CH₂⁷⁺ as a symmetric line: a two-sided bound from Temple's inequality, with the next level bounded by Sturmians

An electron moves around these fixed nuclei, with positions (x, y, z) in bohr:
  1: charge 6 at (0, 0, 0)
  2: charge 1 at (0, 0, 0.14)
  3: charge 1 at (0, 0, −0.14)
E is the ground-state energy. In atomic units, without the constant repulsion between the nuclei, H = −∇²/2 + V, where V is the sum over the nuclei of −(charge)/(distance from the nucleus). Write Δ for ∇².
A variational calculation with many Gaussians gives E ≈ −27.929 (computed). It guides the search, but the proof does not rely on it. The task is to bound E from both sides, without a basis set. Proved bounds are rounded outwards at each step, and the window comes from the printed bounds.

Let E₁ be the next level among states that are even in x, y and z, as the lowest one is. On these states (H − E)(H − E₁) ≥ 0, as no level lies between. For a trial state with mean ⟨H⟩ < E₁ and variance σ² = ⟨H²⟩ − ⟨H⟩², that gives
  ⟨H⟩ − σ²/(E₁ − ⟨H⟩) ≤ E ≤ ⟨H⟩ (Temple's inequality).
E₁ may be replaced by a proved lower bound that is still above ⟨H⟩, but not by a variational estimate, which is too high. So first bound E₁ from below.

Let T = (k² − ∇²)/2. By the Birman–Schwinger principle, H has as many levels below −k²/2 as −kT⁻¹V has eigenvalues above k. For one nucleus of charge Z, that operator's eigenvalues are Z/n, and its eigenfunctions are the Sturmians of shell n, which are hydrogen-like orbitals that all have the exponent k. Keep the shells n ≤ N on each nucleus, and raise its other eigenvalues to Z/(N + 1). In the inner product ⟨f|T|g⟩, that gives
  −kT⁻¹V ≤ C + F,
where the number C is the sum of Z/(N + 1) over the nuclei, and F is the sum of Z(1/n − 1/(N + 1)) times the projection on each shell that is kept. F has finite rank, so its eigenvalues are those of a small matrix of the Sturmians' overlaps. These are polynomials times exponentials, such as (1 + kR) exp(−kR) for two 1s Sturmians a distance R apart. If C plus F's second largest eigenvalue on these states is at most k, then E₁ ≥ −k²/2. Each step tries one more shell on each group of nuclei, up to N = 3, and keeps the best if it gains enough. Here are the smallest such k, rounded up, as shells are added, where N is listed for the groups of nuclei {1} and {2, 3}:
  N | size of the matrix | C | k | F's two largest eigenvalues | −k²/2, rounded down
  1, 1 | 2 | 4.000 | 4.05 | 3.801, 0.042 | −8.3
One more step, not shown, raises the bound by less than 5% of its distance from the computed E, so it is not kept. At k = 4.05, the condition was verified in interval arithmetic, which proves E₁ ≥ −8.3.

Terms that are alike share a coefficient, and are written as sums:
  Σ is over all the nuclei
  Σ_A is over nucleus 1
  Σ_B is over nuclei 2 and 3
  Σ_K is over the pairs (1, 2) and (1, 3), 0.14 apart
  Σ_L is over the pair (2, 3), 0.28 apart
Inside a sum, a is the electron's distance from the first nucleus and b from the second. So |∇a| = 1 and Δa = 2/a, and c = ∇a·∇b is the cosine of the angle between the directions to the two nuclei. Also r² = x² + y² + z².

Now take ψ = P, with P a combination of Slater-like functions, so that Hψ = VP − ΔP/2. The variance is the mean square of Hψ/ψ − ⟨H⟩, the deviation of the local energy. The tables of regions show where that is large, but do not steer the search. Each round scans a fixed list of functions, with exponents and constants sized from the variational calculation, skipping any that are nearly combinations of those in use. Of the candidates that do not raise ⟨H⟩ too far, it keeps the one that gives the least σ². The others shown are sampled afterwards, favouring a low σ² or ⟨H⟩ but leaving out near-ties with the one kept. These rounds are only computed, and the last state is then treated rigorously.

Using the computed E, draw an exponent at random near 0.9√(−2E), and round it. Start with equal orbitals on all the nuclei, P = Σ(exp(−6.8a)).
Then ⟨H⟩ ≈ −26.2 and σ² ≈ 400. Temple's correction is about 400/18 ≈ 22.

Round 1. The variance comes from these regions:
  region | probability | share of σ² | mean deviation there
  within 0.05 of nucleus 1 | 2% | 24% | −60
  within 0.05 of nucleus 2 or 3 | 2% | 53% | 70
  in between | 78% | 23% | −1
  over 0.3 from every nucleus | 18% | under 0.5% | 0.8
Some of the candidates have these Laplacians:
  f = Σ_K(ab exp(−5a − 5b)), Δf = Σ_K((2a/b + 2b/a − 10a(2 + c) − 10b(2 + c) + 2c + 50ab(1 + c)) exp(−5a − 5b)).
  f = Σ_B(a² exp(−10a)), Δf = Σ_B((6 − 60a + 100a²) exp(−10a)).
  f = Σ_B(exp(−6.8a)), Δf = Σ_B((46.24 − 13.6/a) exp(−6.8a)).
  f = Σ_K((b² − a²) exp(−10b)), Δf = Σ_K((20a²/b − 60b − 100a² + 40ac + 100b²) exp(−10b)).
  f = Σ_B(exp(−10a)), Δf = Σ_B((100 − 20/a) exp(−10a)).
With the coefficients that minimize σ² for each of the 84 candidates, the results include:
  function | its coefficient | ⟨H⟩ | σ²
  Σ_K(ab exp(−5a − 5b)) | 27 | −24.88 | 295
  Σ_B(a² exp(−10a)) | 47 | −24.41 | 212
  Σ_B(exp(−6.8a)) | −0.91 | −27.86 | 5.04
  Σ_K((b² − a²) exp(−10b)) | 18 | −27.38 | 211
  Σ_B(exp(−10a)) | −0.67 | −26.71 | 82.2
Keep Σ_B(exp(−6.8a)). Rounded, P = Σ(exp(−6.8a)) − 0.91 Σ_B(exp(−6.8a)).
Then ⟨H⟩ ≈ −27.86 and σ² ≈ 5.0. Temple's correction is about 5.0/20 ≈ 0.25.

Round 2. The variance comes from these regions:
  region | probability | share of σ² | mean deviation there
  within 0.05 of nucleus 1 | 3% | 33% | 3
  within 0.05 of nucleus 2 or 3 | 2% | 9% | within ±0.5
  in between | 79% | 43% | −0.5
  over 0.3 from every nucleus | 16% | 15% | 2.1
Some of the candidates have these Laplacians:
  f = Σ_L(b exp(−6.8a) + a exp(−6.8b)), Δf = Σ_L((2/b − 13.6b/a + 46.24b − 13.6c) exp(−6.8a) + (2/a − 13.6a/b + 46.24a − 13.6c) exp(−6.8b)).
  f = Σ_B(exp(−6.8a)/(0.5 + a)), Δf = Σ_B((−13.6/(a(0.5 + a)) + 46.24/(0.5 + a) − 2/(a(0.5 + a)²) + 13.6/(0.5 + a)² + 2/(0.5 + a)³) exp(−6.8a)).
  f = Σ_K(a exp(−6.8b)), Δf = Σ_K((2/a − 13.6a/b + 46.24a − 13.6c) exp(−6.8b)).
  f = Σ_A(a³ exp(−6.8a)), Δf = Σ_A((12a − 54.4a² + 46.24a³) exp(−6.8a)).
  f = Σ_L(exp(−5a − 5b)), Δf = Σ_L((−10/a − 10/b + 50 + 50c) exp(−5a − 5b)).
With the coefficients that minimize σ² for each of the 82 candidates, the results include:
  function | its coefficient | ⟨H⟩ | σ²
  Σ_L(b exp(−6.8a) + a exp(−6.8b)) | −0.27 | −27.923 | 1.33
  Σ_B(exp(−6.8a)/(0.5 + a)) | −0.012 | −27.843 | 4.93
  Σ_K(a exp(−6.8b)) | −0.19 | −27.923 | 3.19
  Σ_A(a³ exp(−6.8a)) | −0.92 | −27.898 | 4.30
  Σ_L(exp(−6.8b)/(0.5 + a) + exp(−6.8a)/(0.5 + b)) | 0.15 | −27.922 | 1.57
  Σ_L(exp(−5a − 5b)) | 0.42 | −27.920 | 0.782
Keep Σ_L(exp(−5a − 5b)). Rounded, P = Σ(exp(−6.8a)) − 0.99 Σ_B(exp(−6.8a)) + 0.42 Σ_L(exp(−5a − 5b)).
Then ⟨H⟩ ≈ −27.920 and σ² ≈ 0.80. Temple's correction is about 0.80/20 ≈ 0.040.

Round 3. The variance comes from these regions:
  region | probability | share of σ² | mean deviation there
  within 0.05 of nucleus 1 | 3% | 21% | 1.1
  within 0.05 of nucleus 2 or 3 | 2% | 22% | 1.1
  in between | 81% | 38% | −0.2
  over 0.3 from every nucleus | 14% | 19% | 0.9
Some of the candidates have these Laplacians:
  f = Σ_B(a² exp(−20a)), Δf = Σ_B((6 − 120a + 400a²) exp(−20a)).
  f = Σ_L((a + b) exp(−3.4a − 3.4b)), Δf = Σ_L((2/a − 6.8(a + b)/a + 2/b − 6.8(a + b)/b − 13.6(1 + c) + 23.12(1 + c)(a + b)) exp(−3.4a − 3.4b)).
  f = r² exp(−6.8√(0.1 + r²)), Δf = (6 + 46.24r⁴/(0.1 + r²) + 6.8r⁴/((0.1 + r²)√(0.1 + r²)) − 47.6r²/√(0.1 + r²)) exp(−6.8√(0.1 + r²)).
  f = Σ_B(a exp(−20a)), Δf = Σ_B((2/a − 80 + 400a) exp(−20a)).
  f = Σ_L(ab exp(−10a − 10b)), Δf = Σ_L((2a/b + 2b/a − 20a(2 + c) − 20b(2 + c) + 2c + 200ab(1 + c)) exp(−10a − 10b)).
With the coefficients that minimize σ² for each of the 79 candidates, the results include:
  function | its coefficient | ⟨H⟩ | σ²
  Σ_B(a² exp(−20a)) | 2.8 | −27.9231 | 0.374
  Σ_L((a + b) exp(−3.4a − 3.4b)) | 0.039 | −27.9159 | 0.724
  r² exp(−6.8√(0.1 + r²)) | −0.44 | −27.9264 | 0.649
  Σ_B(a exp(−20a)) | 0.15 | −27.9213 | 0.429
  Σ_L(ab exp(−10a − 10b)) | 8.4 | −27.9217 | 0.267
Keep Σ_L(ab exp(−10a − 10b)). Rounded, P = Σ(exp(−6.8a)) − 0.974 Σ_B(exp(−6.8a)) + 0.39 Σ_L(exp(−5a − 5b)) + 8 Σ_L(ab exp(−10a − 10b)).
Then ⟨H⟩ ≈ −27.922 and σ² ≈ 0.27. Temple's correction is about 0.27/20 ≈ 0.014.

Round 4. The variance comes from these regions:
  region | probability | share of σ² | mean deviation there
  within 0.05 of nucleus 1 | 3% | 13% | −0.9
  within 0.05 of nucleus 2 or 3 | 2% | 1% | 0.17
  in between | 81% | 33% | −0.11
  over 0.3 from every nucleus | 14% | 53% | 0.8
Some of the candidates have these Laplacians:
  f = Σ_A(exp(−10a)), Δf = Σ_A((100 − 20/a) exp(−10a)).
  f = Σ_B(a² exp(−6.8a)), Δf = Σ_B((6 − 40.8a + 46.24a²) exp(−6.8a)).
  f = Σ_A(a exp(−20a)), Δf = Σ_A((2/a − 80 + 400a) exp(−20a)).
  f = r² exp(−6.8√(0.03 + r²)), Δf = (6 + 46.24r⁴/(0.03 + r²) + 6.8r⁴/((0.03 + r²)√(0.03 + r²)) − 47.6r²/√(0.03 + r²)) exp(−6.8√(0.03 + r²)).
  f = Σ_B(a³ exp(−6.8a)), Δf = Σ_B((12a − 54.4a² + 46.24a³) exp(−6.8a)).
With the coefficients that minimize σ² for each of the 75 candidates, the results include:
  function | its coefficient | ⟨H⟩ | σ²
  Σ_A(exp(−10a)) | 0.021 | −27.9235 | 0.237
  Σ_B(a² exp(−6.8a)) | −0.13 | −27.9281 | 0.118
  Σ_A(a exp(−20a)) | 0.041 | −27.9212 | 0.261
  r² exp(−6.8√(0.03 + r²)) | −0.33 | −27.9281 | 0.126
  Σ_B(a³ exp(−6.8a)) | −0.22 | −27.9277 | 0.122
Keep Σ_B(a² exp(−6.8a)). Rounded, P = Σ(exp(−6.8a)) − 0.968 Σ_B(exp(−6.8a)) + 0.36 Σ_L(exp(−5a − 5b)) + 9 Σ_L(ab exp(−10a − 10b)) − 0.13 Σ_B(a² exp(−6.8a)).
Then ⟨H⟩ ≈ −27.9281 and σ² ≈ 0.12. Temple's correction is about 0.12/20 ≈ 0.0060.
One more round finds a smaller σ², but it is below the search's preset floor on σ², so that state is not kept, and the search stops.

For the last state kept, integration with interval arithmetic on boxes, with separate bounds at the nuclei and far away, gives −27.92832 ≤ ⟨H⟩ ≤ −27.92784 and σ² ≤ 0.119. Temple's correction is at most 0.119/19.6 ≤ 0.00608, which proves −27.93440 ≤ E ≤ −27.92784, a window of 0.0066.